Chiral XY chain with a biquadratic coupling in the potential 0.2(1 − cos x)

An infinite classical chain has planar spins at angles xᵢ, and H = Σ [W(xᵢ₊₁ − xᵢ) + V(xᵢ)], with W(d) = 1 − cos(d − a) + 0.5(1 − cos 2d) and V(x) = 0.2(1 − cos x). Bound the least energy per site, E₀, over all configurations and mean twists, for a = 45°, 55°, 100°, 110°, 130° and 165°.

Bounds are rounded outwards (lower ones down, upper ones up). Gaps come from the printed bounds.

Give the link from x to y the energy W(y − x) + (V(x) + V(y))/2 + u(y) − u(x). For any bounded u the last two terms telescope, so the cheapest link bounds E₀ from below. The symmetry (x, y) → (−y, −x) allows an odd u, so take u = Σ bₘ sin mx, with m = 1 to n. A linear program chooses the bₘ, and interval arithmetic on a refined grid, with a bound on the curvature between its points, proves each minimum. By periodicity only |y − x − a| ≤ π matters.

For a = 45°, the trial state, from a search of periodic ones, has every x = 0°. It gives E₀ ≤ 0.29290, while states with mean steps of 51.4° and 60° lie 97% and 129% higher (such comparisons use unrounded energies, and omit rivals with periods over 7 sites, which can lie closer or slightly lower). With u = 0 a cheapest link runs from about −7° to 7°, and changes sin x by 0.24, which a chain cannot do on average. Percentages are relative to the upper bound.

n | bₘ | lower bound | gap
0 | – | 0.2026 | 31%
1 | 0.7 | 0.29288 | 0.0068%

For a = 55°, the trial state has every x = 0°. It gives E₀ ≤ 0.42643, while states with mean steps of 51.4° and 60° lie 43% and 62% higher. With u = 0 a cheapest link runs from about −9° to 9°, and changes sin x by 0.31.

n | bₘ | lower bound | gap
0 | – | 0.299 | 30%
1 | 0.6 | 0.41731 | 2.1%
2 | 0.6318, 0.0894 | 0.42635 | 0.019%

For a = 100°, the trial state takes x = 23.9°, 178.8°, 333.8°, 486.1°, 643.3°, 794.4°, 951.6° and repeats 1080° further on, a mean step of 154.3°. It gives E₀ ≤ 0.80308, while states with mean steps of 120° and 102.9° lie 6.7% and 7.0% higher. With u = 0 a cheapest link runs from about −75° to 75°, and changes sin x by 1.9.

n | bₘ | lower bound | gap
0 | – | 0.7554 | 5.9%
1 | 0.0237 | 0.80123 | 0.23%
2 | 0.0237, 0.0016 | 0.80265 | 0.054%

For a = 110°, the trial state has 23 relaxed values of x (not listed) and repeats 3600° further on, a mean step of 156.5°. It gives E₀ ≤ 0.66938, while states with mean steps of 154.3° and 120° lie 0.25% and 22% higher. With u = 0 a cheapest link runs from about −77° to 77°, and changes sin x by 1.9.

n | bₘ | lower bound | gap
0 | – | 0.6278 | 6.2%
1 | 0.0207 | 0.66804 | 0.20%
2 | 0.0206, 0.0016 | 0.66927 | 0.016%

For a = 130°, the trial state has 11 relaxed values of x (not listed) and repeats 1800° further on, a mean step of 163.6°. It gives E₀ ≤ 0.44579, while states with mean steps of 154.3° and 180° lie 6.7% and 25% higher. With u = 0 a cheapest link runs from about −81° to 81°, and changes sin x by 2.0.

n | bₘ | lower bound | gap
0 | – | 0.4158 | 6.7%
1 | 0.0147 | 0.44464 | 0.26%
2 | 0.0146, 0.0018 | 0.44565 | 0.031%

For a = 165°, the trial state has 35 relaxed values of x (not listed) and repeats 6120° further on, a mean step of 174.9°. It gives E₀ ≤ 0.22195, while states with mean steps of 180° and 154.3° lie 4.7% and 82% higher. With u = 0 a cheapest link runs from about −87° to 87°, and changes sin x by 2.0.

n | bₘ | lower bound | gap
0 | – | 0.21237 | 4.3%
1 | 0.0044 | 0.22102 | 0.42%
2 | 0.00426, 0.00459 | 0.22177 | 0.081%

The lower bounds took 2 s.